The spin of five strongly repelling electrons on a seven-site cluster with 13 bonds

The seven sites have one orbital each, and the 13 bonds are 1–2–…–7, 1–3, 1–4, 1–5, 2–4, 2–5, 3–5 and 4–7. The Hamiltonian is H = −t Σ hᵢⱼ + U Σ nᵢ↑nᵢ↓, where hᵢⱼ = Σσ (c†ᵢσ cⱼσ + h.c.) hops along a bond. Here t = 1, so energies are in units of t.

This finite Hubbard model holds five electrons, and E(S) is its lowest energy with total spin S. Which spin does the ground state have at large U, and from which U on can that be proved?

Each U that suffices for the proof is rounded up, as are bounds marked ≤. Ratios come from the printed numbers.

The one-electron levels are −4.132637, −1.140435, 0, 1 (twice), 1.273073 and 2. The fully polarized state fills the lowest five, for an energy of −3.2731 at any U. Let T be the hopping, P project on states with no doubly occupied site, and Q = 1 − P. At U = ∞ only PTP is left.

S | multiplets in P | in Q | lowest of T | lowest of PTP
1/2 | 105 | 385 | −10.5461 | −4.61605
3/2 | 84 | 140 | −8.4057 | −4.59639
5/2 | 21 | 0 | −3.2731 | −3.27307

The doublet wins at U = ∞, and since that state feels no repulsion, its energy E* ≈ −4.61605 is an upper bound at every U. For another spin, let γ be the height of PTP above E*, and κ the depth of T below E*, so that Q(H − E*)Q ≥ U − κ. With B = QTP, the Schur complement shows that this spin lies above E* once U > κ + ‖B(PTP − E*)⁻¹B†‖, and more crudely once U > κ + ‖B‖²/γ. For S = 3/2 the crude value is about 3.7897 + 18.073/0.01966. Keeping all of QHQ gives the exact U at which the spin passes E*. Each value is rounded up and verified (0.04 s in all), and covers every larger U. S = 5/2 has no states in Q, and stays above E*.

S | κ | γ | ‖B‖² | U that suffices: crude | with the resolvent | with all of QHQ
3/2 | 3.7897 | 0.01966 | 18.073 | 924 | 869 | 863

So the ground state is a doublet for every U ≥ 863. The crude test asks for 1.07 times that, and the resolvent for 1.01 times. The doublet's own energy is lower at finite U, and an upper bound found at one U holds for all smaller U. Using it in place of E* extends the proof a step at a time.

from U | E(1/2) ≤ | first other spin to reach it | proved down to U
863 | −4.6364 | 3/2 | 423
423 | −4.6574 | 3/2 | 277
277 | −4.6790 | 3/2 | 204
204 | −4.7013 | 3/2 | 160
160 | −4.7243 | 3/2 | 131
131 | −4.7478 | 3/2 | 110
110 | −4.7724 | 3/2 | 94.3
94.3 | −4.7977 | 3/2 | 82.2

Together these prove S = 1/2 for all U ≥ 82.2, where we stop. Uncertified values of E(S) − E*, for the spins that depend on U, are:

U | S = 1/2 | S = 3/2
10 | −1.587 | −1.297
20 | −0.804 | −0.732
50 | −0.334 | −0.305
100 | −0.172 | −0.147
200 | −0.087 | −0.064
500 | −0.035 | −0.014
1000 | −0.018 | 0.003

Other electron numbers N < 7 go the same way.

N | E* | other S | κ | γ | ‖B‖² | U with the resolvent | with all of QHQ
2 | −6.4937 (S = 0) | 1 | −1.2206 | 1.2206 | 0.00 | 0 | 0
3 | −7.2257 (S = 1/2) | 3/2 | −1.9526 | 1.9526 | 0.00 | 0 | 0
4 | −6.6530 (S = 1) | 0 | 3.8931 | 0.0680 | 22.87 | 309 | 301
4 | the same | 2 | −2.3799 | 2.3799 | 0.00 | 0 | 0
6 | −2.5341 (S = 0) | 1 | 7.0120 | 0.0220 | 22.25 | 699 | 691
6 | the same | 2 | 4.8716 | 0.0716 | 16.32 | 213 | 207
6 | the same | 3 | −0.5341 | 0.5341 | 0.00 | 0 | 0